Raising a lower bound with T1 and T2 operators, a few at a time: 6 electrons in 6 orbitals of thymine with its C1–C2 bond stretched to 2.00 Å

Thymine (C₅H₆N₂O₂, SMILES Cc1c[nH]c(=O)[nH]c1=O, with its heavy atoms numbered from the left), with its C1–C2 bond stretched from 1.49 to 2.00 Å. Bond lengths in Å: C2–C3 1.34; N7–H15 1.01. We keep 6 electrons in 6 atom-centred combinations of RHF/6-31G orbitals, and freeze the other 60. They are 1 = sp(N7→H15), 2 = s(H15), 3 = sp(C1→C2), 4 = sp(C2→C1), 5 = p(C2), 6 = p(C3).

Let a_p and b_p remove an up and a down electron from orbital p, and E_pq = a_p†a_q + b_p†b_q. Then H = Σ h_pq E_pq + ½ Σ (pq|rs) (E_pq E_rs − δ_qr E_ps) is defined by these rounded integrals, with h_pq = h_qp and (pq|rs) = (qp|rs) = (rs|pq). Any others are set to zero. That can drop small repulsion integrals, apart from their mean field, which we add to h. With that and the rounding, this H is only a model of the active space. Energies are in millihartree.
h11 = −2055, h22 = −1489, h33 = −1527, h44 = −2089, h55 = −1942, h66 = −1490, h12 = −456, h13 = 11, h14 = −24, h23 = 5, h24 = 7, h34 = −205, h56 = −163
(11|11) = 942, (11|22) = 527, (11|33) = 129, (11|44) = 184, (11|55) = 202, (11|66) = 182, (22|22) = 800, (22|33) = 110, (22|44) = 144, (22|55) = 155, (22|66) = 140, (33|33) = 670, (33|44) = 380, (33|55) = 285, (33|66) = 192, (44|44) = 727, (44|55) = 557, (44|66) = 302, (55|55) = 575, (55|66) = 322, (66|66) = 587
(12|12) = 17, (34|34) = 10, (35|35) = 2, (45|45) = 57, (46|46) = 2, (56|56) = 6
(11|12) = −2, (11|13) = −2, (11|14) = −4, (11|34) = −2, (11|56) = 2, (22|12) = 33, (22|24) = −3, (33|34) = −7, (44|12) = −3, (44|14) = −3, (44|34) = −3, (44|56) = −12, (55|12) = −3, (55|24) = 2, (55|34) = −8, (55|56) = −8, (66|12) = −3, (66|34) = −2, (66|56) = −15
(45|46) = −5

E₀ is the lowest energy of this finite-basis H for 6 electrons with total spin 0. ⟨H⟩ is linear in the moments γ_pq = ⟨E_pq⟩ and Γ(pq|rs) = ⟨E_pq E_rs⟩ − δ_qr γ_ps, the spin-free one- and two-electron reduced density matrices (RDMs). As H is real, we can take the state to be real, with γ_pq = γ_qp and Γ(pq|rs) = Γ(rs|pq) = Γ(qp|sr). Minimizing ⟨H⟩ over all values of the moments that meet a chosen set of necessary conditions is a semidefinite program, and gives a lower bound (the variational 2-RDM method, or bootstrap).

Our operators are the excitations E_pq, the triplet excitations M_pq = √6 b_p†a_q, the singlet pairs S_pq = b_q a_p + b_p a_q, the triplet pairs T_pq = √6 a_q a_p, the hole pairs S† and T†, and c_p = √2 a_p and c†. The square roots only clear fractions. Averaging a state over all directions of its spin leaves γ and Γ unchanged, so we always do so, for trial states too. Then γ and Γ determine the averages of our operators' products, through ⟨a_p†a_q⟩ = γ_pq/2, ⟨a_p†b_r†b_s a_q⟩ = [2Γ(pq|rs) + Γ(ps|rq)]/6 and ⟨a_p†a_r†a_s a_q⟩ = [Γ(pq|rs) − Γ(ps|rq)]/6, and the same with a and b exchanged.

The N-representability conditions that we impose are:
- Sum rules, two for the number of electrons and one for the total spin: Σ γ_pp = 6, Σ_r Γ(pq|rr) = 5γ_pq and Σ_r Γ(pr|rq) = −γ_pq.
- The square O†O has ⟨O†O⟩ ≥ 0 for every real combination O of the operators in a chosen basis, so that their moment matrix ⟨A†B⟩ is positive semidefinite. It has a block for each type of operator, and the constant 1 counts as type E. Complete blocks give the P (S, T), Q (S†, T†) and G (E, M) conditions.

For a cubic operator O, the three-body terms cancel in the anticommutator {O†, O} = O†O + OO†, which we take as its square. So ⟨{O†, O}⟩ ≥ 0 is one more condition on the same moments (Erdahl). Cubic operators in the basis get blocks of their own, with entries ⟨{A†, B}⟩. The blocks Ec and Ma hold the products E_pq c_r (spin 1/2) and M_pq a_r (spin 3/2), and if complete they give the T2 condition. Sc and Ta hold S_pq c_r (spin 1/2) and T_pq a_r (spin 3/2), and give T1. Not all are independent, as S_pq c_r + S_qr c_p + S_rp c_q = 0. As in the T2′ condition, block Ec can also take linear operators L′ and L″, through ⟨(O + L′)†(O + L′) + (O + L″)(O + L″)†⟩ ≥ 0. We still write this as ⟨{O†, O}⟩, counting L′ and L″ among O's terms and marking them, as in c1′ and c1″.

This H is small enough to diagonalize, so we do that first. To make a trial state, we take the main kets of the exact lowest state, and optimize and round their amplitudes. This trial state, which we don't normalize, gives an upper bound. In its kets, pq creates the singlet pair a_p†b_q† + a_q†b_p†, and pp creates a_p†b_p†.
ψ = 500|11 34 56⟩ + 422|12 34 56⟩ + 412|11 34 55⟩ + 392|11 44 56⟩ + 349|12 34 55⟩ + 336|12 44 56⟩ + 301|11 44 55⟩ + 293|11 33 56⟩ + 288|11 33 55⟩ + 281|11 34 66⟩ + 264|11 44 66⟩ + 258|12 44 55⟩ + 244|12 33 56⟩ + 242|22 34 56⟩ + 240|12 33 55⟩ + 237|12 34 66⟩ + 226|12 44 66⟩ + 201|22 34 55⟩ + 195|22 44 56⟩ + 151|11 33 66⟩ + 151|22 44 55⟩ + 137|22 33 56⟩ + 136|22 33 55⟩ + 136|22 34 66⟩ + 131|22 44 66⟩ + 126|12 33 66⟩ + 71|22 33 66⟩ + 42|11 36 45⟩ + 36|12 36 45⟩ + 20|22 36 45⟩ − 17|13 44 56⟩ − 15|11 55 66⟩ − 14|11 23 55⟩ − 13|11 23 56⟩ − 13|11 24 56⟩ − 13|12 55 66⟩ + 13|14 33 56⟩ − 13|23 44 56⟩ − 12|11 33 44⟩ − 12|13 44 55⟩ − 12|13 44 66⟩ − 11|11 24 55⟩ + 10|14 33 55⟩ + 10|24 33 56⟩ − 9|12 33 44⟩ − 9|23 44 55⟩ − 9|23 44 66⟩ + 8|13 22 55⟩ + 8|13 22 56⟩ + 8|14 22 56⟩ + 8|14 33 66⟩ − 8|22 55 66⟩ + 8|24 33 55⟩ − 7|11 24 66⟩ + 7|14 22 55⟩ − 6|11 23 66⟩ + 6|24 33 66⟩ + 4|14 22 66⟩
Its energy is U ≈ −8164.237, and its correlation energy, counted from the determinant of its most occupied natural orbitals, is 66. The orbitals hold 1.29, 0.71, 0.91, 1.09, 1.12 and 0.88 electrons. By the gap we mean U minus the lower bound, and by a gain or loss a rise or fall of the lower bound. We also use E₀ to judge our progress and decide when to stop.

We start with every linear and quadratic operator in the basis. The bound is then −8166.263.

At each step we look for single operators or small groups that would rule out the current minimizer, and shortlist them, mainly by cheap estimates that use ψ. We try each candidate by solving again, and keep the one that raises the bound most per operator. Those that we show or work through are picked afterwards: the winner, and a sample that favours large gains and violations. Choices are made before rounding, and ties or very near ties are broken arbitrarily. Gains, losses and computed bounds follow from the rounded gaps, so a very small gain or loss shows as zero. Moments, matrix entries, weights and other diagnostics are each rounded from unrounded values, so they can disagree in the last digits, or show as zero when small. Numbers are computed in floating point unless they are called proved. Proved bounds are rounded outwards, and the windows between them come from the printed numbers, as do percentages. By the minimizer we mean the optimal moments, taken near their analytic centre if they aren't unique.

In tables, O combines the new operators, and perhaps some already in the basis, so that its square has a negative average at the minimizer.

Steps 1 to 9, showing only what we keep:
step | gap | add | O | ⟨{O†, O}⟩ | in ψ | gain
1 | 2.026 | M33a5, M34a6, M65a6 | M65a6 − 0.4 M34a6 + 0.35 M33a5 | −0.022 | 0.0021 | 0.647
2 | 1.379 | M63a4 | M63a4 + 0.3 M33a5 − 0.3 M34a6 | −0.015 | 0.012 | 0.431
3 | 0.948 | M61a4 | M63a4 − 0.4 M65a6 + 0.04 M61a4 | −0.0020 | 0.00035 | 0.144
4 | 0.804 | M43a5 | M63a4 + 0.03 M33a5 + 0.03 M43a5 + 0.02 M61a4 | −0.00066 | 0.0016 | 0.044
5 | 0.760 | M34a5 | M65a6 + 0.4 M34a5 + 0.34 M43a5 − 0.24 M34a6 + 0.16 M33a5 | −0.0040 | 0.0037 | 0.063
6 | 0.697 | M43a6 | M63a4 + 0.33 M43a6 + 0.3 M34a6 + 0.1 M43a5 + 0.03 M61a4 | −0.0030 | 0.0019 | 0.051
7 | 0.646 | M53a4 | M53a4 − 0.5 M34a5 − 0.5 M43a5 + 0.1 M33a5 | −0.0031 | 0.0053 | 0.044
8 | 0.602 | M31a5 | M65a6 − 0.75 M34a6 + 0.4 M33a5 − 0.35 M43a6 − 0.1 M43a5 + 0.05 M31a5 | −0.0018 | 0.0027 | 0.037
9 | 0.565 | M55a6 | M55a6 − 0.45 M43a5 − 0.44 M34a5 + 0.1 M33a5 | −0.0016 | 0.0018 | 0.025

The dual solution is a certificate: it writes ⟨H⟩ as the bound plus nonnegative terms, such as weighted squares. A term's slack is its value in ψ, so the slacks add up to the gap and show where the bound, or ψ, falls short. In a tight certificate, an operator's square can therefore have a large weight only if the operator nearly annihilates ψ. A certificate's split into squares isn't unique, so squares that we quote in different places can come from different splits.

Step 10. The gap is 0.540. We try 31 candidates, and show 8.
Slack in each block or other part of the certificate, leaving out any that rounds to zero: E 0.29, M 0.09, S 0.05, S† 0.02, Ma 0.09.
The off-diagonal moments that lower the minimizer's energy most, relative to ψ, are γ14 = 0.038 (0.034 in ψ; coefficient −48 in ⟨H⟩, counting every term with this moment), Γ(45|45) = −0.0095 (−0.0065 in ψ; coefficient 57 in ⟨H⟩) and γ24 = −0.0060 (−0.0030 in ψ; coefficient 14 in ⟨H⟩).
add | O | ⟨{O†, O}⟩ | in ψ | gain
M13a6 | M55a6 − 0.54 M34a5 − 0.54 M43a5 + 0.14 M33a5 + 0.04 M43a6 − 0.02 M13a6 | −0.00052 | 0.00094 | 0.018
M14a5 | M55a6 − 0.57 M34a5 − 0.57 M43a5 + 0.13 M33a5 − 0.03 M14a5 | −0.00078 | 0.0013 | 0.037
M44a6 | M55a6 + 0.23 M43a5 − 0.23 M44a6 | −0.00092 | 0.00018 | 0.012
M51a2 | M53a4 − 0.9 M51a2 − 0.28 M34a5 − 0.27 M43a5 + 0.06 M33a5 | −0.00053 | 0.00077 | 0.013
M52a3 | M53a4 + 0.5 M63a4 − 0.4 M55a6 − 0.2 M65a6 + 0.04 M52a3 | −0.00092 | 0.00041 | 0.018
M62a4 | M53a4 − 0.26 M34a5 − 0.26 M43a5 + 0.06 M33a5 − 0.04 M62a4 | −0.00060 | 0.00093 | 0.004
S14c3, S24c3, S33c4 | S33c4 + 0.06 S14c3 − 0.02 S24c3 | −0.00070 | 0.0014 | 0.005
S14c3, S33c4 | S33c4 + 0.06 S14c3 | −0.00050 | 0.0013 | 0.003
We keep M14a5, which takes two electrons from sp(C2→C1) and p(C2) and puts one into sp(N7→H15).

Step 11. The gap is 0.503. We try 29 candidates, and show 9.
For A = M55a6, B = M43a5 and C = M44a6,
⟨{A†, A}⟩ = 3γ55 − 3Γ(55|55) − Γ(55|66) − 2Γ(56|65) = 0.0095
⟨{A†, B}⟩ = Γ(34|56) + 2Γ(36|54) = 0.0665, ⟨{B†, B}⟩ = 3γ44 − 2Γ(33|44) + Γ(33|55) − Γ(34|43) − Γ(35|53) − 2Γ(44|55) − Γ(45|54) = 1.096
⟨{A†, C}⟩ = −Γ(44|55) − 2Γ(45|54) = 0.1101, ⟨{B†, C}⟩ = Γ(34|56) − Γ(36|54) = 1.378, ⟨{C†, C}⟩ = 3γ44 − 3Γ(44|44) − Γ(44|66) − 2Γ(46|64) = 1.844
So O = A + 0.24B − 0.24C has ⟨{O†, O}⟩ = −0.00083, against 0.00020 in ψ.
Adding M44a6 gains 0.011.
Other candidates:
add | O | ⟨{O†, O}⟩ | in ψ | gain
M15a6, M25a6, M35a6 | M35a6 + 0.6 M25a6 − 0.5 M15a6 | −0.0050 | 0.0044 | 0.008
M24a5 | M63a4 + 0.07 M33a5 + 0.07 M43a6 + 0.03 M61a4 + 0.02 M43a5 − 0.01 M24a5 | −0.00013 | 0.00041 | 0.005
M32a5 | M55a6 − 0.8 M65a6 − 0.62 M43a5 − 0.615 M34a5 + 0.12 M34a6 + 0.03 M32a5 | −0.00016 | 0.0012 | 0.029
M33a6 | M55a6 + 0.2 M33a6 + 0.2 M43a5 | −0.00063 | 0.00019 | 0.015
M44a5 | M63a4 − 0.3 M65a6 − 0.183 M33a5 − 0.18 M44a5 + 0.03 M61a4 − 0.006 M31a5 | −0.000056 | 0.00047 | 0.007
M52a3 | M53a4 + 0.5 M63a4 − 0.4 M55a6 − 0.2 M65a6 + 0.04 M52a3 | −0.00086 | 0.00041 | 0.016
M61a2 | M63a4 − 0.8 M61a2 − 0.4 M65a6 | −0.00081 | 0.00035 | 0.012
T12a4, T23a4, T25a6 | T12a4 − 0.7 T25a6 + 0.6 T23a4 | −0.0084 | 0.0021 | 0.007
We keep M32a5, which takes two electrons from s(H15) and p(C2) and puts one into sp(C1→C2).

Step 12. The gap is 0.474. We try 30 candidates, and show 9.
Terms with most slack, taking at most one from each block: the square of E55 + 0.56 E44 − 0.41 E56 − 2.25 + … with weight 265 has 0.10; the square of M43 + 0.89 M33 − 0.8 M34 + 0.48 M66 + … with weight 19 has 0.039; the square of M63a4 − 0.13 M34a6 − 0.13 M55a6 + 0.1 M33a5 + … with weight 107 has 0.032.
(a) The minimizer has Γ(16|45) = 0.005 (0.000 in ψ; coefficient 0 in ⟨H⟩) and Γ(35|46) = 0.017 (0.013 in ψ; coefficient 0 in ⟨H⟩). For A = T12a4, B = T25a6 and C = T23a4,
⟨{A†, A}⟩ = 6 − 3γ11 − 3γ22 − 3γ44 + Γ(11|22) + Γ(11|44) − Γ(12|21) − Γ(14|41) + Γ(22|44) − Γ(24|42) = 0.000
⟨{A†, B}⟩ = −Γ(15|46) + Γ(16|45) = 0.0048, ⟨{B†, B}⟩ = 6 − 3γ22 − 3γ55 − 3γ66 + Γ(22|55) + Γ(22|66) − Γ(25|52) − Γ(26|62) + Γ(55|66) − Γ(56|65) = 0.006
⟨{A†, C}⟩ = 3γ13 + Γ(12|23) − Γ(13|22) − Γ(13|44) + Γ(14|43) = −0.0030, ⟨{B†, C}⟩ = Γ(35|46) − Γ(36|45) = 0.004, ⟨{C†, C}⟩ = 6 − 3γ22 − 3γ33 − 3γ44 + Γ(22|33) + Γ(22|44) − Γ(23|32) − Γ(24|42) + Γ(33|44) − Γ(34|43) = 0.005
So O = A − 0.7B + 0.6C has ⟨{O†, O}⟩ = −0.0089, against 0.0021 in ψ.
Adding T12a4, T23a4 and T25a6 gains 0.007, though none of them helps alone.
(b) For A = M55a6, B = M33a6 and C = M43a5,
⟨{A†, A}⟩ = 3γ55 − 3Γ(55|55) − Γ(55|66) − 2Γ(56|65) = 0.00969
⟨{A†, B}⟩ = −Γ(33|55) − 2Γ(35|53) = −0.1205, ⟨{B†, B}⟩ = 3γ33 − 3Γ(33|33) − Γ(33|66) − 2Γ(36|63) = 2.075
⟨{A†, C}⟩ = Γ(34|56) + 2Γ(36|54) = 0.0663, ⟨{B†, C}⟩ = −2Γ(34|56) − Γ(36|54) = −1.444, ⟨{C†, C}⟩ = 3γ44 − 2Γ(33|44) + Γ(33|55) − Γ(34|43) − Γ(35|53) − 2Γ(44|55) − Γ(45|54) = 1.095
So O = A + 0.2B + 0.2C has ⟨{O†, O}⟩ = −0.00071, against 0.00019 in ψ.
Adding M33a6 gains 0.022.
Gains from other candidates: M13a5 → 0.009; M13a6 → 0.004; M24a5 → 0.006; M44a6 → 0.017; M51a2 → 0.008; M52a3 → 0.014; M62a4 → 0.007.
We keep M33a6, which takes two electrons from sp(C1→C2) and p(C3) and puts one into sp(C1→C2). To see why M43a5 and M33a6 go together, note that (M43a5)†|12 44 56⟩ = −(M33a6)†|12 34 55⟩. These kets have amplitudes 336 and 349 in ψ, so they cancel in the adjoint of M43a5 + 0.96 M33a6. Its square averages to 0.23 in ψ, against 1.1 for M43a5 alone. The new certificate has M33a6 in the square of M55a6 + 0.66 M43a5 + 0.37 M34a5 + 0.26 M33a6 + …, with weight 27.

Step 13. The gap is 0.452. We try 30 candidates, and show 9.
(a) The minimizer has Γ(35|46) = 0.017 (0.013 in ψ; coefficient 0 in ⟨H⟩). For A = M53a4, B = M55a6 and C = M52a3,
⟨{A†, A}⟩ = 3γ55 + Γ(33|44) − 2Γ(33|55) − Γ(34|43) − Γ(35|53) − 2Γ(44|55) − Γ(45|54) = 0.00311
⟨{A†, B}⟩ = Γ(35|46) − Γ(36|45) = 0.00409, ⟨{B†, B}⟩ = 3γ55 − 3Γ(55|55) − Γ(55|66) − 2Γ(56|65) = 0.0101
⟨{A†, C}⟩ = Γ(23|34) − Γ(24|33) + 2Γ(24|55) + Γ(25|54) = −0.0558, ⟨{B†, C}⟩ = Γ(25|36) − Γ(26|35) = −0.002, ⟨{C†, C}⟩ = 3γ55 + Γ(22|33) − 2Γ(22|55) − Γ(23|32) − Γ(25|52) − 2Γ(33|55) − Γ(35|53) = 1.49
So O = A − 0.4B + 0.04C has ⟨{O†, O}⟩ = −0.00056, against 0.00043 in ψ.
Adding M52a3 gains 0.022.
(b) For A = S33c4 and B = S14c3,
⟨{A†, A}⟩ = 8 − 8γ33 − 4γ44 + 4Γ(33|33) + 4Γ(33|44) = 0.00157
⟨{A†, B}⟩ = 2γ13 − 2Γ(13|33) − 2Γ(13|44) − 2Γ(14|43) = −0.0386, ⟨{B†, B}⟩ = 4 − 2γ11 − 2γ33 − 2γ44 + Γ(11|33) + 2Γ(11|44) + 2Γ(14|41) + Γ(33|44) = 0.66
So O = A + 0.06B has ⟨{O†, O}⟩ = −0.00069, against 0.0013 in ψ.
Adding S14c3 and S33c4 gains 0.006, though neither helps alone.
Gains from other candidates: M14a6 → 0.005; M24a5 → 0.004; M51a2 → 0.010; M51a3 → 0.006; M61a3 → 0.008; M62a3 → 0.017; T12a5, T12a6 and T14a5 → 0.012.
We keep M52a3, which takes two electrons from s(H15) and sp(C1→C2) and puts one into p(C2). Note that (M53a4)†|11 23 56⟩ = (M52a3)†|11 34 56⟩. These kets have amplitudes −13 and 500 in ψ, so they cancel in the adjoint of M53a4 + 0.026 M52a3. Its square averages to 0.0013 in ψ, against 0.0030 for M53a4 alone. The new certificate has M52a3 in the square of M53a4 + 0.3 M63a4 − 0.23 M65a6 + 0.04 M52a3 + …, with weight 36.

Step 14. The gap is 0.430. We try 31 candidates, and show 8.
(a) The minimizer has Γ(13|66) = −0.015 (−0.011 in ψ; coefficient 0 in ⟨H⟩) and Γ(16|63) = 0.0072 (0.0047 in ψ; coefficient 0 in ⟨H⟩). For A = T35a6 and B = T15a6,
⟨{A†, A}⟩ = 6 − 3γ33 − 3γ55 − 3γ66 + Γ(33|55) + Γ(33|66) − Γ(35|53) − Γ(36|63) + Γ(55|66) − Γ(56|65) = 0.0001
⟨{A†, B}⟩ = −3γ13 + Γ(13|55) + Γ(13|66) − Γ(15|53) − Γ(16|63) = −0.0027, ⟨{B†, B}⟩ = 6 − 3γ11 − 3γ55 − 3γ66 + Γ(11|55) + Γ(11|66) − Γ(15|51) − Γ(16|61) + Γ(55|66) − Γ(56|65) = 0.0048
So O = A + 0.5B has ⟨{O†, O}⟩ = −0.0014, against 0.0014 in ψ.
Adding T15a6 and T35a6 gains 0.003, though neither helps alone.
(b) For A = M55a6, B = M43a5, C = M44a6 and D = M32a5,
⟨{A†, A}⟩ = 3γ55 − 3Γ(55|55) − Γ(55|66) − 2Γ(56|65) = 0.01003
⟨{A†, B}⟩ = Γ(34|56) + 2Γ(36|54) = 0.06566, ⟨{B†, B}⟩ = 3γ44 − 2Γ(33|44) + Γ(33|55) − Γ(34|43) − Γ(35|53) − 2Γ(44|55) − Γ(45|54) = 1.0955
⟨{A†, C}⟩ = −Γ(44|55) − 2Γ(45|54) = 0.10870, ⟨{B†, C}⟩ = Γ(34|56) − Γ(36|54) = 1.3787, ⟨{C†, C}⟩ = 3γ44 − 3Γ(44|44) − Γ(44|66) − 2Γ(46|64) = 1.8455
⟨{A†, D}⟩ = Γ(23|56) + 2Γ(26|53) = 0.0032, ⟨{B†, D}⟩ = −3Γ(23|43) = 0.039, ⟨{C†, D}⟩ = 0, ⟨{D†, D}⟩ = 3γ33 − 2Γ(22|33) + Γ(22|55) − Γ(23|32) − Γ(25|52) − 2Γ(33|55) − Γ(35|53) = 1.32
So O = A + 0.24B − 0.24C − 0.01D has ⟨{O†, O}⟩ = −0.00017, against 0.00012 in ψ.
Adding M44a6 gains 0.015.
Gains from other candidates: M23a5 → 0.002; M32a6 → 0.003; M41a6 → 0.002; M62a3 → 0.007; S33c1, S34c1 and S34c2 → 0.002; S33c1, S34c2 and S44c2 → 0.002.
We keep M44a6, which takes two electrons from sp(C2→C1) and p(C3) and puts one into sp(C2→C1). Note that (M43a5)†|12 44 56⟩ = (M44a6)†|12 34 55⟩. These kets have amplitudes 336 and 349 in ψ, so they cancel in the adjoint of M43a5 − 0.96 M44a6. Its square averages to 0.15 in ψ, against 1.1 for M43a5 alone. The new certificate has M44a6 in the square of M55a6 + 0.79 M43a5 − 0.64 M44a6 − 0.43 M34a6 + …, with weight 12, and its cross terms with M44a6 supply 30 of the coefficient 57 of Γ(45|54) in ⟨H⟩.

Step 15. The gap is 0.415. We try 48 candidates, and show 8.
add | O | ⟨{O†, O}⟩ | in ψ | gain
M15a6, M35a6 | M35a6 − 0.4 M15a6 | −0.0016 | 0.0018 | 0.005
M42a6 | M55a6 − 0.17 M34a5 − 0.17 M44a6 + 0.042 M33a5 + 0.02 M32a5 + 0.02 M42a6 | −0.000049 | 0.00020 | 0.009
M51a3 | M53a4 − 0.1 M63a4 − 0.084 M44a6 + 0.08 M43a5 + 0.04 M52a3 + 0.017 M51a3 | −0.000066 | 0.00024 | 0.003
M51a4 | M53a4 − 0.37 M55a6 + 0.03 M51a4 + 0.01 M52a3 | −0.000046 | 0.00020 | 0.003
M62a4 | M53a4 − 0.4 M55a6 + 0.025 M52a3 − 0.014 M62a4 − 0.006 M61a4 + 0.003 M14a5 | −0.000031 | 0.00025 | 0.002
S33c1, S33c2, S34c2 | S33c1 − 0.74 S34c2 − 0.2 S33c2 | −0.016 | 0.050 | 0.003
S33c1, S34c2, S44c2 | S33c1 − 0.7 S34c2 − 0.2 S44c2 | −0.017 | 0.050 | 0.003
T12a5, T14a5, T24a5 | T12a5 + 0.04 T14a5 − 0.01 T24a5 | −0.00019 | 0.00013 | 0.004
We keep M42a6, which takes two electrons from s(H15) and p(C3) and puts one into sp(C2→C1).

Step 16. The gap is 0.406. We try 48 candidates, and show 8.
add | O | ⟨{O†, O}⟩ | in ψ | gain
M15a6, M35a6 | M35a6 − 0.4 M15a6 | −0.0016 | 0.0018 | 0.005
M23a6 | M34a6 + 0.72 M43a6 − 0.275 M33a5 + 0.15 M44a6 − 0.038 M31a5 − 0.02 M23a6 | −0.000056 | 0.00091 | 0.011
M32a4, M41a3, M41a4 | M32a4 + 0.7 M41a4 − 0.16 M41a3 | −0.0063 | 0.044 | 0.001
S33c1, S33c2, S34c2 | S33c1 − 0.75 S34c2 − 0.2 S33c2 | −0.018 | 0.050 | 0.003
S33c1, S34c2, S44c2 | S33c1 − 0.7 S34c2 − 0.2 S44c2 | −0.018 | 0.050 | 0.003
T12a4, T23a4 | T12a4 + 0.3 T23a4 | −0.00064 | 0.00049 | 0.003
T25a6, T45a6 | T45a6 − 0.3 T25a6 | −0.00067 | 0.00049 | 0.003
T35a6 | T35a6 | −0.000071 | 0 | 0.001
We keep M23a6, which takes two electrons from sp(C1→C2) and p(C3) and puts one into s(H15).

Step 17. The gap is 0.395. We try 48 candidates, and show 7.
add | O | ⟨{O†, O}⟩ | in ψ | gain
M32a4, M41a3, M41a4 | M32a4 + 0.7 M41a4 − 0.16 M41a3 | −0.0076 | 0.044 | 0.001
M41a5 | (no short one found with round coefficients and a sizeable violation) | – | – | 0.011
M41a6 | M34a6 + 0.726 M43a6 − 0.273 M33a5 + 0.15 M44a6 + 0.04 M41a6 − 0.02 M23a6 | −0.000060 | 0.00088 | 0.007
S33c1, S33c2, S34c2 | S33c1 − 0.75 S34c2 − 0.2 S33c2 | −0.019 | 0.050 | 0.004
S33c1, S34c2, S44c2 | S33c1 − 0.7 S34c2 − 0.2 S44c2 | −0.019 | 0.050 | 0.004
T12a3, T13a4 | T12a3 − 0.4 T13a4 | −0.00086 | 0.00087 | 0.003
T25a6, T45a6 | T45a6 − 0.4 T25a6 | −0.00086 | 0.00087 | 0.003
We keep M41a5, which takes two electrons from sp(N7→H15) and p(C2) and puts one into sp(C2→C1).

Step 18. The gap is 0.384. We try 48 candidates, and show 5.
Slack by part: E 0.172, M 0.057, S 0.051, S† 0.046, Ma 0.058.
Gains from some candidates: M51a3 → 0.006; M62a3 → 0.003; S33c1, S34c1 and S34c2 → 0.004; T25a6 and T45a6 → 0.003; T35a6 → 0.001.
A larger group can help where its members can't. So when progress is slow, we may also add many of a block's operators at once, and repeatedly drop those that the certificate needs least. Of the groups along the way that are small enough for one step (never over 14) and keep over 15% of the gain that the pruning starts with, we take the one that gains most per operator. Blocks that are hardly violated or lack fewer than four operators are left out. A dash means that the operators added gain too little to be worth pruning, or that pruning left no such group. In blocks Ec, Ma and Sc the pruning starts from only 64 of the missing operators.
block | lowest eigenvalue if complete | missing operators | gain from all | group left by pruning | its gain | per operator
Ec | −0.045 | 228 | 0.300 | E21c4, E22c1, E33c4, E34c2, E34c3, E44c4, E65c4, c1′, c2′, c1″, c2″ | 0.036 | 0.0033
Ma | −0.027 | 71 | 0.172 | M31a2, M33a4, M35a6, M41a4, M42a3, M43a4, M53a6, M61a2, M62a3, M63a5, M64a5 | 0.072 | 0.0065
Sc | −0.036 | 90 | 0.168 | S11c4, S13c2, S14c2, S22c4, S23c1, S24c1, S33c2, S33c4, S34c1, S55c3, S55c4, S66c3, S66c4 | 0.063 | 0.0048
Ta | −0.0018 | 20 | 0.021 | T13a6, T23a5, T25a6, T34a5, T34a6, T35a6, T45a6 | 0.013 | 0.0019
We keep M31a2, M33a4, M35a6, M41a4, M42a3, M43a4, M53a6, M61a2, M62a3, M63a5 and M64a5.

Step 19. The gap is 0.312. We try 48 candidates, and show 4.
Terms with most slack: the square of E55 − 0.61 E56 + 0.55 E44 − 0.56 + … with weight 129 has 0.09; the square of S36 + 0.81 S45 − 0.79 S46 − 0.76 S35 + … with weight 10 has 0.036.
Gains from some candidates: M13a4 and M63a6 → 0.014; M23a5 → 0.002; M24a6 → 0.007; M31a3, M32a4 and M41a3 → 0.007.
We again add many operators at once and prune them. In blocks Ec and Sc the pruning starts from only 64 of the missing operators.
block | lowest eigenvalue if complete | missing operators | gain from all | group left by pruning | its gain | per operator
Ec | −0.042 | 228 | 0.228 | E11c3, E11c4, E22c1, E22c3, E22c4, E34c2, E65c4, c1′, c2′, c1″, c2″ | 0.023 | 0.0021
Ma | −0.024 | 60 | 0.100 | M24a6, M54a6, M64a6 | 0.025 | 0.0083
Sc | −0.034 | 90 | 0.096 | S11c4, S13c2, S14c2, S22c4, S23c1, S24c1, S33c2, S33c4, S34c1, S45c6, S55c3, S55c4, S66c3, S66c4 | 0.014 | 0.0010
Ta | −0.0024 | 20 | 0.016 | – | – | –
We keep M24a6, M54a6 and M64a6.

Step 20. The gap is 0.287. We try 48 candidates, and show 7.
Slack by part: E 0.103, M 0.029, S 0.067, S† 0.025, Ma 0.063.
add | O | ⟨{O†, O}⟩ | in ψ | gain
M31a3, M32a4, M41a3 | M31a3 − 0.8 M32a4 + 0.6 M42a3 + 0.4 M41a3 | −0.023 | 0.077 | 0.009
M32a4, M41a3 | M41a4 + 0.8 M32a4 − 0.6 M42a3 − 0.4 M41a3 | −0.025 | 0.077 | 0.007
M41a2 | M41a2 + 0.7 M31a2 + 0.1 M42a3 − 0.04 M41a4 | −0.00029 | 0.00023 | 0.001
M51a5 | M63a5 + 0.91 M54a6 + 0.73 M64a5 + 0.7 M53a6 − 0.5 M64a6 − 0.016 M51a5 | −0.00042 | 0.00044 | 0.005
M53a5 | M63a5 + 0.75 M53a6 + 0.26 M53a5 − 0.255 M64a6 − 0.06 M54a6 | −0.00019 | 0.00020 | 0.004
M61a6 | M63a5 + 0.91 M54a6 + 0.73 M64a5 + 0.7 M53a6 − 0.5 M64a6 + 0.015 M61a6 | −0.00038 | 0.00041 | 0.005
S34c1, S34c2, S44c2 | S44c2 − 0.7 S34c1 + 0.1 S34c2 | −0.020 | 0.047 | 0.003
We keep M51a5, which takes two electrons from sp(N7→H15) and p(C2) and puts one into p(C2).

Step 21. The gap is 0.282. We try 48 candidates, and show 7.
add | O | ⟨{O†, O}⟩ | in ψ | gain
M31a3, M32a4, M41a3 | M32a4 − 0.8 M42a3 + 0.7 M41a4 − 0.6 M31a3 − 0.5 M41a3 | −0.049 | 0.12 | 0.008
M31a3, M32a4, M42a4 | M32a4 − 0.7 M42a3 − 0.6 M31a3 + 0.6 M41a4 − 0.3 M42a4 | −0.036 | 0.10 | 0.008
M31a4 | M42a3 + 0.9 M35a6 − 0.83 M41a4 − 0.5 M33a4 − 0.48 M31a4 + 0.04 M51a5 | −0.0021 | 0.054 | 0.004
M31a6 | (no short one found with round coefficients and a sizeable violation) | – | – | 0.005
M32a4, M41a3 | M41a4 + 0.8 M32a4 − 0.6 M42a3 − 0.4 M41a3 | −0.026 | 0.077 | 0.007
S34c1, S34c2, S44c2 | S44c2 − 0.7 S34c1 + 0.1 S34c2 | −0.020 | 0.047 | 0.003
T12a3, T13a4 | T12a3 − 0.3 T13a4 | −0.00048 | 0.00049 | 0.001
We keep M31a6, which takes two electrons from sp(N7→H15) and p(C3) and puts one into sp(C1→C2).

Steps 22 to 28, showing only what we keep:
step | gap | add | O | ⟨{O†, O}⟩ | in ψ | gain
22 | 0.277 | M13a6 | (no short one found with round coefficients and a sizeable violation) | – | – | 0.004
23 | 0.273 | M32a6 | (no short one found with round coefficients and a sizeable violation) | – | – | 0.004
24 | 0.269 | M32a4, M42a4 | M41a4 + 0.8 M32a4 − 0.6 M42a3 − 0.3 M42a4 | −0.024 | 0.079 | 0.011
25 | 0.258 | M54a5 | (no short one found with round coefficients and a sizeable violation) | – | – | 0.003
26 | 0.255 | M13a4 | M33a4 − M54a5 − M64a6 + 0.4 M13a4 − 0.03 M42a4 | −0.00053 | 0.0015 | 0.006
27 | 0.249 | M31a4 | M33a4 − 0.18 M54a5 − 0.17 M63a5 + 0.14 M31a4 + 0.075 M42a4 + 0.05 M42a3 | −0.00016 | 0.00072 | 0.004
28 | 0.245 | M52a4 | M61a2 − 0.7 M53a4 + 0.24 M55a6 − 0.03 M52a3 − 0.03 M52a4 + 0.02 M61a4 | −0.000070 | 0.00019 | 0.003

At steps 14, 20 and 25 we also tried adding many operators at once and pruning them, but got no better small group. With 43 operators added, the bound is −8164.479 and the gap is 0.242. We stop here, after trying two more steps and undoing them, because they gain little per operator. The first one's best candidate, M51a2, would gain only 0.002. Adding many operators at once and pruning them gives no better small group.

Gains from completing one block: Ec → 0.158; Ma → 0.030; Sc → 0.027; Ta → 0.006.
Completing every cubic block would leave a gap of 0.084.

The sum-of-squares certificate for the conditions that we chose, rounded to rational numbers and verified in exact arithmetic, proves E₀ ≥ −8164.480. These are some of its main squares:
weight | operator | slack
82 | M31a2 − 0.44 M64a6 − 0.33 M54a5 + 0.3 M63a5 + … | 0.003
56 | M44a6 + 0.87 M33a6 − 0.58 M61a2 + 0.34 M63a4 + … | 0.008
39 | M33a4 − 0.69 M54a5 − 0.61 M64a6 − 0.14 M63a5 + … | 0.005
29 | M43a5 + 0.8 M34a5 + 0.54 M61a2 + 0.46 M65a6 + … | 0.011
15 | M54a6 + 0.87 M64a5 + 0.68 M63a5 − 0.52 M43a4 + … | 0.007
14 | M34a6 − 0.75 M61a2 + 0.73 M43a6 + 0.55 M53a4 + … | 0.006
Note that M64a6|12 34 56⟩ = −M54a5|12 34 56⟩ and M64a6|12 36 45⟩ = M54a5|12 34 56⟩. In ψ, |12 34 56⟩ and |12 36 45⟩ have amplitudes 422 and 36, so they cancel in M64a6 + 0.91 M54a5. Its square averages to 0.005 in ψ, against 1.8 for M64a6 alone.

With the trial state, we have proved −8164.480 ≤ E₀ ≤ −8164.237, a window of 0.243, or 0.37% of ψ's correlation energy. Our earlier diagonalization gave E₀ ≈ −8164.274, so the lower bound is off by 0.206 and the upper by 0.037.